Lower bounds from smaller clusters, for d p K⁻ K⁻

Four point charges move in continuous three-dimensional space, with H = Σ pᵢ²/2mᵢ + Σᵢ<ⱼ qᵢqⱼ/rᵢⱼ and ħ = 1. Particles 1 to 4 are d, p, K⁻, K⁻, with charges +1, +1, −1, −1 and masses 17.75, 8.88, 4.672, 4.672 in muon masses, so that energies are in muonic hartree. Only Coulomb forces act, and nothing decays. E is the bottom of the spectrum, at zero total momentum, with identical particles symmetric in space. Labels such as 13 name groups of particles. Bound E by splitting H.

Bounds are rounded outwards (lower ones down, upper ones up), with the hydrogen molecules' inverse masses and each ν in the sums over pairs rounded down. Gaps, and percentages of them, come from the printed numbers.

If H is split into pieces, E is at least the sum of their ground energies. An attraction −g/r with kinetic energy νk²/2, where the momentum k is conjugate to the separation, has the ground energy −g²/(2ν). An isolated pair has ν = 1/mᵢ + 1/mⱼ:
attracting pairs | g | ν | energy alone
13, 14 | 1 | 1/17.75 + 1/4.672 | −1.849
23, 24 | 1 | 1/8.88 + 1/4.672 | −1.531

Drop the repulsions (12, 34) and divide each particle's kinetic energy equally among its attractions. Rounded down, the pairs get ν₁₃ = ν₁₄ = 0.1351; ν₂₃ = ν₂₄ = 0.1633, so E ≥ −½[2 × 1/0.1351 + 2 × 1/0.1633] ≥ −13.526. Better, particle 1 gives 0.5 to 13 and 0.5 to 14; 2 gives 0.5 to 23 and 0.5 to 24; 3 gives 0.57 to 13 and 0.43 to 23; 4 gives 0.57 to 14 and 0.43 to 24. Then ν₁₃ = ν₁₄ = 0.1501; ν₂₃ = ν₂₄ = 0.1483, and E ≥ −½[2 × 1/0.1501 + 2 × 1/0.1483] ≥ −13.406.

At zero total momentum p₁ can be eliminated, and any combination Σcₙpₙ with cⱼ − cᵢ = 1 (and c₁ = 0) is conjugate to the separation of i and j. A semidefinite program picks
k₁₃ = 0.392p₂ + p₃ + 0.22p₄, ν₁₃ = 0.1999
k₁₄ = 0.392p₂ + 0.22p₃ + p₄, ν₁₄ = 0.1999
k₂₃ = −0.495p₂ + 0.505p₃ − 0.143p₄, ν₂₃ = 0.219
k₂₄ = −0.495p₂ − 0.143p₃ + 0.505p₄, ν₂₄ = 0.219
To three decimals, Σνk² is 0.169p₂² + 0.27p₃² + 0.27p₄² + 0.113p₂·p₃ + 0.113p₂·p₄ + 0.113p₃·p₄, and twice the kinetic energy is 0.169p₂² + 0.27p₃² + 0.27p₄² + 0.113p₂·p₃ + 0.113p₂·p₄ + 0.113p₃·p₄. Unrounded, the latter minus the former is positive semidefinite. So E ≥ −½[2 × 1/0.1999 + 2 × 1/0.219] ≥ −9.569.

A triple can also keep part of a repulsion. Each takes a positive part of the kinetic form, which fixes its three ν (rounded here, with their shares of the isolated values; the rest of each is spent in triples that lack that pair). Its energy is at least inf (hφ)/φ for its Hamiltonian h and any φ > 0 (Barta). Here log φ is a polynomial of 255 terms in compactified distances, and Bernstein expansions verify the infimum. With optimized shares:
134: potential −0.49/r₁₃ − 0.49/r₁₄ + 0.55/r₃₄, with ν₁₃ = 0.1099 (41%), ν₁₄ = 0.1099 (41%), ν₃₄ = 0.0357 (8.3%). Its pair 13 alone would have −1.092, and the triple is above −1.1032.
234: potential −0.4/r₂₃ − 0.4/r₂₄ + 0.45/r₃₄, with ν₂₃ = 0.1140 (35%), ν₂₄ = 0.1140 (35%), ν₃₄ = 0.0113 (2.6%). Its pair 23 alone would have −0.7018, and the triple is above −0.7237.
123 (and likewise 124): potential −0.51/r₁₃ − 0.6/r₂₃ + 0.5/r₁₂, with ν₁₃ = 0.1518 (56%), ν₂₃ = 0.1949 (60%), ν₁₂ = 0.0123 (7.3%). Its pair 23 alone would have −0.9236, and the triple is above −1.0994.
So E ≥ −1.1032 − 0.7237 − 2 × 1.0994 ≥ −4.026.

Alternatively, keep all six forces. At each distance R of its nuclei, a hydrogen molecule's electrons lie above the clamped curve W(R), which includes 1/R and is bounded below separately. Let −ε(s) be the resulting lower bound on the nuclear motion sk²/2 + W, so that ε(0) = 1.1746. Let 3 and 4 play the molecule's electrons, with an inverse mass of at least a = 0.214, and keep only the relative motion of 1 and 2, whose inverse masses, rounded down, add up to ν = 0.16893. Scaling gives s = ν/a ≥ 0.78, and E ≥ −ε/a = −1.0118/0.214 ≥ −4.729. Better, give a share θ of the whole potential to this molecule, with a = 0.2123, and the rest to a second, of opposite charges, in which 1 and 2 play the electrons, with inverse mass b = 0.05633. What is left lets the nuclei vibrate with s = (0.16893 − 2b)/a ≥ 0.26 and (0.428 − 2a)/b ≥ 0.06. So E ≥ −1.0491θ²/a − 1.1066(1 − θ)²/b, whose maximum, near θ = 0.799, is at least −3.949. The value ε = 1.0118 isn't set by the well, but is all that is proved about W beyond R = 170.

From above, 200 correlated Gaussians give E ≤ −3.522, in ball arithmetic. Relative to that energy:
pieces | E ≥ | gap | seconds
pairs, equal shares | −13.526 | 284% | –
pairs, tuned shares | −13.406 | 281% | –
pairs, mixed momenta | −9.569 | 172% | 0.02
triples | −4.026 | 14% | 61
one hydrogen molecule | −4.729 | 34% | –
two hydrogen molecules | −3.949 | 12% | –
Thus −3.949 ≤ E ≤ −3.522, from the row for two hydrogen molecules. Triples close 92% of the gap that pairs leave.

The rest is uncertified. The triples' own trial energies add up to −4.005, so up to about 4.2% of their gap comes from bounding them, and the rest from the splitting. With the repulsions dropped, the best triples would give about −9.21. In the Gaussian state the repulsion is 1.62 (12) and 1.55 (34), or 52% of the pairs' gap of 6.047. Each triple's mean in that state exceeds its bound. The last column is the loss, relative to |E|, of the best splitting without that triple and its copies.
triple | mean | excess, over all copies | loss without it
134 | −0.9501 | 0.1531 | 19%
234 | −0.5793 | 0.1444 | 15%
123 (×2) | −0.9966 | 0.2056 | 71%

The relaxations' optimal ⟨1/r⟩, beside the Gaussian state's:
pairs | coupling | pairs' optimum | triples' optimum | Gaussians
12 | +1 | dropped | 1.6 | 1.62
13, 14 | −1 | 5.00 | 2.9 | 2.74
23, 24 | −1 | 4.57 | 2.5 | 2.36
34 | +1 | dropped | 1.2 | 1.55